Two-dimensional OHe⁹⁺ at a bond length of 0.04: bounding the mean inverse distance from the nucleus of charge 8 from both sides by a moment bootstrap

An electron moves in the xz plane around two fixed nuclei on the z axis: A, of charge 8, at z = −0.02, and B, of charge 2, at z = 0.02. Its distances are a from A and b from B. E is the ground-state energy. In atomic units, without the constant Coulomb energy between A and B,
  H = −∇²/2 + V, with V = −8/a − 2/b.
Take it as known from a trial state that E ≤ −175.251. The trial state's other means are not bounds, however. The task is to bound the mean inverse distance from the nucleus of charge 8 in the exact state, without a basis set.

The configurations are |a − b| ≤ 0.04 ≤ a + b. Let c = (a² + b² − 0.0016)/(2ab), the cosine of the angle between the directions to A and B. The lowest state is unique and has no nodes, so it is a function of a and b. With Δ = ∇²,
  |∇a|² = 1, |∇b|² = 1, ∇a·∇b = c, Δa = 1/a, Δb = 1/b.
The quantity to bound is the mean of O = 1/a. In the trial state, which comes from a large variational calculation, this mean is about 34.5 (computed).

Let ψ be the lowest state, ⟨X⟩ the mean of X with weight |ψ|², and g = ∇ ln ψ. For any function f, ⟨f(H − E)⟩ = 0, which after integrating by parts reads
  ⟨f|g|²/2 + f(V − E) − Δf/4⟩ = 0.
For any vector field Y, integrating by parts gives
  ⟨Y·g + div Y/2⟩ = 0,
where div(h∇v) = ∇h·∇v + hΔv. Here Y and ∇f must stay bounded near the charges, have no jumps, and grow at most like a power, so that no boundary term is left. The bootstrap keeps a few of these identities, forgets that they come from a wave function, and allows any probability distribution of the configuration and of g that satisfies them. The bound is the most extreme mean of any allowed distribution. An identity that this distribution already satisfies can't improve it alone. One that it violates may not either, if other distributions tie with it. To prove a bound, add the identities with multipliers, so that f and Y become sums. Completing the square in g gives
  ⟨f(V − E) − Δf/4 + div Y/2 − |Y|²/(2f)⟩ ≤ 0, provided that f ≥ 0.
As f ≥ 0, this stays true with E raised to −175.251. Call the function in these brackets U. Then if O + U ≥ C everywhere, ⟨O⟩ ≥ C, and if O − U ≤ C everywhere, ⟨O⟩ ≤ C. “Proved” means that this was verified rigorously for all configurations by Bernstein subdivision. Proved bounds are rounded outwards. Limits are for ε → 0⁺, and a vanishing probability can still add to a mean that is large there. The distributions are rounded, so they meet even the kept identities only to within about 3% of their terms.

Each round scans a list of 27 simple identities for single additions, taking each f with its matching Y. It also looks for groups, by adding all the identities up to some degree and, if they gain, dropping the least useful in turn. It sets aside additions that gain too little, are numerically doubtful, or would bring more than 6 new identities or 14 in all. Of the rest it keeps the one with the largest estimate of ln(old gap/new gap)/(n + 1), even if another has a better bound. Here n is the number of identities added, and the gap is to the trial state's mean of O. Any other additions shown are picked afterwards, and only if their bounds are worse and don't nearly tie. The tests on the distributions also come afterwards, and play no part in the choice.

First the lower bound. Start with (1), (2) and (3):
  (1) f = 1: ⟨|g|²⟩/2 − 8⟨1/a⟩ − 2⟨1/b⟩ − E = 0.
  (2) Y = ∇a: ⟨∇a·g⟩ + ⟨1/a⟩/2 = 0.
  (3) Y = ∇b: ⟨∇b·g⟩ + ⟨1/b⟩/2 = 0.
With f = 0.275 and Y = 2.4∇a + 1.1∇b, ⟨O⟩ ≥ 25.9 is proved.
The allowed distribution with the smallest ⟨O⟩ is about this one (computed), which no wave function has:
  probability 1 at a = 0.1, b = 0.14 (on the axis, on the side of A), with g = −8.73∇a − 4∇b
  probability 19ε at a = 0.04 + ε, b = ε (at B), with g = −8.73∇a − 4∇b
  probability 16ε at a = ε, b = 0.04 + ε (at A), with g = −8.73∇a − 4∇b

Round 1. Some of the candidate identities, tested on this distribution with E = −175.251:
  (4) f = a²: ⟨a²|g|²⟩/2 − 1 − 2⟨a²/b⟩ − 8⟨a⟩ − E⟨a²⟩ = 0.
    Here the left side is 0.81 − 1.00 − 0.20 − 0.80 + 1.75 ≈ 0.56.
  (5) Y = a²∇a: ⟨a²∇a·g⟩ + 3⟨a⟩/2 = 0.
    Here the left side is −0.127 + 0.150 ≈ 0.023.
  (6) Y = a²∇b: ⟨a²∇b·g⟩ + ⟨a²/b⟩/2 + ⟨ac⟩ = 0.
    Here the left side is −0.127 + 0.051 + 0.100 ≈ 0.024.
  (7) f = a: ⟨a|g|²⟩/2 − ⟨1/a⟩/4 − 8 − 2⟨a/b⟩ − E⟨a⟩ = 0.
    Here the left side is 8.1 − 6.5 − 8.0 − 2.9 + 17.5 ≈ 8.2.
  (8) Y = a∇a: ⟨a∇a·g⟩ + 1 = 0.
    Here the left side is −1.27 + 1.00 ≈ −0.27.
  (9) Y = a∇b: ⟨a∇b·g⟩ + ⟨a/b⟩/2 + ⟨c⟩/2 = 0.
    Here the left side is −1.27 + 0.74 + 0.50 ≈ −0.03.
  (10) f = a³: ⟨a³|g|²⟩/2 − 9⟨a⟩/4 − 2⟨a³/b⟩ − 8⟨a²⟩ − E⟨a³⟩ = 0.
    Here the left side is 0.081 − 0.225 − 0.017 − 0.080 + 0.175 ≈ −0.066.
  (11) Y = a³∇a: ⟨a³∇a·g⟩ + 2⟨a²⟩ = 0.
    Here the left side is −0.0127 + 0.0200 ≈ 0.0073.
  (12) Y = a³∇b: ⟨a³∇b·g⟩ + ⟨a³/b⟩/2 + 3⟨a²c⟩/2 = 0.
    Here the left side is −0.0127 + 0.0042 + 0.0150 ≈ 0.0065.
Adding identities to those kept so far would give (computed):
  (4), (5) and (6): no gain (meaning under about 1% of what is left to gain)
  (7), (8) and (9): ⟨O⟩ ≥ 32.9
  (10), (11) and (12): no gain
Keep (7), (8) and (9). Leaving one of them out would give, for example (computed):
  (7) and (9) alone: ⟨O⟩ ≥ 28.5
  (7) and (8) alone: ⟨O⟩ ≥ 28.4
With f = 0.0736 + 3.27a and Y = (0.87 + 48a)∇a + (0.3 + 13a)∇b, ⟨O⟩ ≥ 32.83 is proved.
The allowed distribution with the smallest ⟨O⟩ is about this one (computed), which no wave function has:
  probability 0.57 at a = 0.067, b = 0.107 (on the axis, on the side of A), with g = −14∇a − 4∇b
  probability 0.26 at a = 0.066, b = 0.026 (on the axis, on the side of B), with g = −14∇a − 4∇b
  probability 0.17 at a = 0.0085, b = 0.0315 (between A and B, on the side of A), with g = −12.6∇a − 4.05∇b
  probability 5.6ε at a = 0.04 + ε, b = ε (at B), with g = −13.6∇a − 4∇b

Round 2. Some of the candidate identities, tested on this distribution with E = −175.251:
  (13) f = b: ⟨b|g|²⟩/2 − ⟨1/b⟩/4 − 2 − 8⟨b/a⟩ − E⟨b⟩ = 0.
    Here the left side is 11.2 − 6.6 − 2.0 − 13.1 + 12.8 ≈ 2.3.
  (14) f = b²: ⟨b²|g|²⟩/2 − 1 − 8⟨b²/a⟩ − 2⟨b⟩ − E⟨b²⟩ = 0.
    Here the left side is 1.09 − 1.00 − 0.96 − 0.15 + 1.20 ≈ 0.18.
  (4) as above.
    Here the left side is 0.60 − 1.00 − 0.15 − 0.45 + 0.65 ≈ −0.35.
  (6) as above.
    Here the left side is −0.0663 + 0.0384 + 0.0539 ≈ 0.0260.
  (15) Y = b³∇a: ⟨b³∇a·g⟩ + ⟨b³/a⟩/2 + 3⟨b²c⟩/2 = 0.
    Here the left side is −0.0127 + 0.0056 + 0.0098 ≈ 0.0027.
  (16) f = ab²: ⟨ab²|g|²⟩/2 − ⟨a⟩ − ⟨b²/a⟩/4 − 2⟨ab⟩ − 8⟨b²⟩ − ⟨bc⟩ − E⟨ab²⟩ = 0.
    Here the left side is 0.0728 − 0.0568 − 0.0300 − 0.0092 − 0.0550 − 0.0624 + 0.0789 ≈ −0.0617.
  (17) Y = b²∇a: ⟨b²∇a·g⟩ + ⟨b²/a⟩/2 + ⟨bc⟩ = 0.
    Here the left side is −0.122 + 0.060 + 0.062 ≈ 0.000.
  (18) Y = b²∇b: ⟨b²∇b·g⟩ + 3⟨b⟩/2 = 0.
    Here the left side is −0.119 + 0.110 ≈ −0.009.
  (19) Y = b∇a: ⟨b∇a·g⟩ + ⟨b/a⟩/2 + ⟨c⟩/2 = 0.
    Here the left side is −1.27 + 0.82 + 0.33 ≈ −0.12.
  (20) Y = b∇b: ⟨b∇b·g⟩ + 1 = 0.
    Here the left side is −1.17 + 1.00 ≈ −0.17.
Adding identities to those kept so far would give (computed):
  (4), (6), (13), (14), (15) and (16): ⟨O⟩ ≥ 33.93
  (14), (17) and (18): ⟨O⟩ ≥ 33.04
  (19): no gain
  (20): ⟨O⟩ ≥ 32.89
Keep (4), (6), (13), (14), (15) and (16). Leaving one of them out would give, for example (computed):
  (4), (13), (14), (15) and (16) alone: ⟨O⟩ ≥ 32.93
With f = 0.0442 + 2.934a + 0.13b + 7.6a² + 2ab² and Y = (0.26 + 57.2a + 30b³)∇a + (0.28 + 6a + 150a²)∇b, ⟨O⟩ ≥ 33.91 is proved.

Round 3. Adding identities to those kept so far would give (computed):
  (5): ⟨O⟩ ≥ 34.19
  (18): ⟨O⟩ ≥ 33.95
  (19): ⟨O⟩ ≥ 33.95
  (11): ⟨O⟩ ≥ 33.97
  (20): ⟨O⟩ ≥ 34.00
Keep (5). With f = 0.0083 + 4.1132a + 0.13b − 5.86a² − 0.12b² + 7ab² and Y = (0.269 + 62.5a − 200a² + 100b³)∇a + (0.183 + 9a + 110a²)∇b, ⟨O⟩ ≥ 34.17 is proved.

Round 4. Some of the candidate identities:
  (21) Y = ab∇a: ⟨ab∇a·g⟩ + ⟨b⟩ + ⟨ac⟩/2 = 0.
Adding identities to those kept so far would give (computed):
  (19): ⟨O⟩ ≥ 34.20
  (21): ⟨O⟩ ≥ 34.29
  (17): ⟨O⟩ ≥ 34.20
Keep (21). With f = 0.11527 + 3.8312a + 0.055b − 4a² + 1.52b² + 6ab² and Y = (1.8338 + 55.4a − 180a² + 70ab + 80b³)∇a + (0.388 + 14a + 80a²)∇b, ⟨O⟩ ≥ 34.285 is proved.

Now the upper bound. Start with (1), (2) and (3).
With f = 0.25 and Y = 6∇a + ∇b, ⟨O⟩ ≤ 54.2 is proved.
The allowed distribution with the largest ⟨O⟩ is about this one (computed), which no wave function has:
  probability 1 at a = 0.1, b = 0.14 (on the axis, on the side of A), with g = −24∇a − 4∇b
  probability 47ε at a = 0.04 + ε, b = ε (at B), with g = −24∇a − 4∇b
  probability 44ε at a = ε, b = 0.04 + ε (at A), with g = −24∇a − 4∇b

Round 1. Some of the candidate identities, tested on this distribution with E = −175.251:
  (14) as above.
    Here the left side is 7.68 − 1.00 − 2.13 − 0.28 + 3.43 ≈ 7.70.
  (17) as above.
    Here the left side is −0.549 + 0.133 + 0.140 ≈ −0.276.
  (18) as above.
    Here the left side is −0.549 + 0.210 ≈ −0.339.
  (22) f = ab: ⟨ab|g|²⟩/2 − ⟨a/b⟩/4 − ⟨b/a⟩/4 − 2⟨a⟩ − 8⟨b⟩ − ⟨c⟩/2 − E⟨ab⟩ = 0.
    Here the left side is 5.49 − 0.65 − 0.79 − 0.20 − 1.12 − 0.50 + 2.45 ≈ 4.68.
  (21) as above.
    Here the left side is −0.392 + 0.140 + 0.050 ≈ −0.202.
  (23) Y = ab∇b: ⟨ab∇b·g⟩ + ⟨a⟩ + ⟨bc⟩/2 = 0.
    Here the left side is −0.392 + 0.100 + 0.070 ≈ −0.222.
  (13) as above.
    Here the left side is 54.9 − 13.5 − 2.0 − 25.3 + 24.5 ≈ 38.6.
  (19) as above.
    Here the left side is −3.92 + 1.58 + 0.50 ≈ −1.84.
  (20) as above.
    Here the left side is −3.92 + 1.00 ≈ −2.92.
  (8) as above.
    Here the left side is −2.80 + 1.00 ≈ −1.80.
  (7) as above.
    Here the left side is 39.2 − 13.5 − 8.0 − 5.2 + 17.5 ≈ 30.0.
  (9) as above.
    Here the left side is −2.80 + 1.30 + 0.50 ≈ −1.00.
Adding identities to those kept so far would give (computed):
  (14), (17) and (18): ⟨O⟩ ≤ 49.4
  (21), (22) and (23): no gain
  (7), (8) and (9): ⟨O⟩ ≤ 46.2
  (7), (8), (13), (19) and (20): ⟨O⟩ ≤ 39.4
Keep (7), (8), (13), (19) and (20). Leaving one of them out would give, for example (computed):
  (8), (13), (19) and (20) alone: ⟨O⟩ ≤ 41.8
  (7), (13), (19) and (20) alone: ⟨O⟩ ≤ 42.7
With f = 0.536 − 3a + 3.054b and Y = (8.3 − 60a + 70b)∇a + (3.3 − 9b)∇b, ⟨O⟩ ≤ 39.6 is proved.

Round 2. Adding identities to those kept so far would give (computed):
  (10), (11) and (12): ⟨O⟩ ≤ 35.6
  (9): no gain
  (4), (5) and (6): ⟨O⟩ ≤ 35.7
  (14), (17) and (18): ⟨O⟩ ≤ 35.5
Keep (14), (17) and (18). Leaving one of them out would give, for example (computed):
  (14) and (17) alone: ⟨O⟩ ≤ 36.3
With f = 0.7556 − 4.36a + 0.42b + 7b² and Y = (10.777 − 80a + 41b − 30b²)∇a + (2.579 − 17b + 100b²)∇b, ⟨O⟩ ≤ 35.52 is proved.
The allowed distribution with the largest ⟨O⟩ is about this one (computed), which no wave function has:
  probability 0.487 at a = 0.026, b = 0.037 (on the side of A), with g = −15.2∇a − 3.1∇b
  probability 0.26 at a = 0.066, b = 0.106 (on the axis, on the side of A), with g = −16.1∇a − 3.2∇b
  probability 0.13 at a = 0.15, b = 0.11 (on the axis, on the side of B), with g = −12.6∇a − 8.25∇b
  probability 0.068 at a = 0.048, b = 0.008 (on the axis, on the side of B), with g = −13.2∇a − 4.45∇b
  probability 0.055 at a = 0.005, b = 0.045 (on the axis, on the side of A), with g = −15.9∇a − 2.6∇b

Round 3. Some of the candidate identities, tested on this distribution with E = −175.251:
  (4) as above.
    Here the left side is 0.91 − 1.00 − 0.13 − 0.42 + 0.80 ≈ 0.16.
  (23) as above.
    Here the left side is −0.0836 + 0.0529 + 0.0245 ≈ −0.0062.
  (5) as above.
    Here the left side is −0.0909 + 0.0793 ≈ −0.0116.
  (9) as above.
    Here the left side is −0.884 + 0.548 + 0.313 ≈ −0.023.
Adding identities to those kept so far would give (computed):
  (23): ⟨O⟩ ≤ 35.45
  (9): no gain
  (4) and (5): ⟨O⟩ ≤ 35.26
Keep (4) and (5). Leaving one of them out would give, for example (computed):
  (4) alone: ⟨O⟩ ≤ 35.44
  (5) alone: ⟨O⟩ ≤ 35.45
With f = 0.6122 − 4.72a + 0.34b + 7.8a² + 0.3b² and Y = (8.63 − 76a + 30b + 120a² − 100b²)∇a + (1.94 − 18b + 70b²)∇b, ⟨O⟩ ≤ 35.29 is proved.
One more round was tried, but did not end in a better proved bound.

Together, 34.285 ≤ ⟨O⟩ ≤ 35.29.